A particle in a convex pentagon

The vertices are A(0, 0), B(4, 0), C(7, 1), D(3, 4) and E(1, 4). Bound the lowest eigenvalue λ of the continuum −∇² with hard walls.

Bounds are rounded outwards (lower ones down, upper ones up), and mean energies are rounded up. Gaps and errors come from the printed bounds.

Each side has a linear function d that vanishes on it, and a point's distance from it is d/|∇d|.

side | function | length | value at (3, 2) | length/distance
AB | d₁ = y | 4 | 2 | 2
BC | d₂ = 3y + 4 − x | √10 | 7 | 10/7
CD | d₃ = 25 − 3x − 4y | 5 | 8 | 25/8
DE | d₄ = 4 − y | 2 | 2 | 1
EA | d₅ = 4x − y | √17 | 10 | 17/10

The area is S = 18.5, the perimeter P = 18.2854, and the last column adds up to Q = 9.2536. As 19d₁ + 4d₃ + 3d₅ = 100, the inradius is R ≤ 100/(19 + 20 + 3√17) ≤ 1.947. With j = 2.4048255… the first zero of J₀, the classical inequalities for convex regions give:

name | inequality | bound
Hersch | λ ≥ (π/2R)² | 0.6508
Makai | λ ≥ (πP/4S)² | 0.6026
Faber–Krahn | λ ≥ πj²/S | 0.9820
Pólya–Szegő | λ ≤ j²Q/2S | 1.447
Pólya | λ ≤ (πP/2S)² | 2.411

Next, |∇ψ|² = (∂yψ)² + (∂xψ)². The longest chords in these directions are 4×(0, 1) (between E and (1, 0)) and (27/4)×(1, 0) (between C and (1/4, 1)). On a chord t×v, the squared derivative along v costs at least π²/t², so λ ≥ π²(1/16 + 16/729) ≥ 0.8334.

Barta's bound is the infimum of −∇²φ/φ for a positive φ. With φ = d₁ d₃ d₅ that ratio is

8/(d₁d₃) + 2/(d₁d₅) + 16/(d₃d₅).

Exact Bernstein coefficients on 14 triangles show it to be at least 0.751. At (2.4, 1.9), where d = (1.9, 7.3, 10.2, 2.1, 7.7), it is 0.7532. This bound is below Faber–Krahn's.

Crouzeix–Raviart elements prove λ₂ ≥ 2.42, so Temple's bound is mean − variance/(2.42 − mean). The trial states are d₁d₂d₃d₄d₅ times a polynomial. The mean energy and variance below belong to the polynomial that is best for Temple, and Rayleigh's upper bound has its own.

degree | terms | mean | variance | Temple | Rayleigh | gap/Rayleigh | time
0 | 1 | 1.253 | 0.864 | 0.512 | 1.253 | 59% | 7 ms
1 | 3 | 1.261 | 0.813 | 0.559 | 1.252 | 55% | 5 ms
2 | 6 | 1.211 | 0.517 | 0.783 | 1.187 | 34% | 8 ms
4 | 15 | 1.357 | 0.4235 | 0.958 | 1.176 | 19% | 10 ms
6 | 28 | 1.422 | 0.393 | 1.028 | 1.172 | 12% | 20 ms
8 | 45 | 1.425 | 0.365 | 1.058 | 1.1704 | 9.6% | 30 ms

Lehmann–Goerisch with 626 quintic finite-element functions gives 1.168870 ≤ λ ≤ 1.168872. Measured from the latter, Temple's error at degree 8 is about 73 times Rayleigh's. At B, with 161.6°, ψ grows as r^1.11, but these polynomials as r².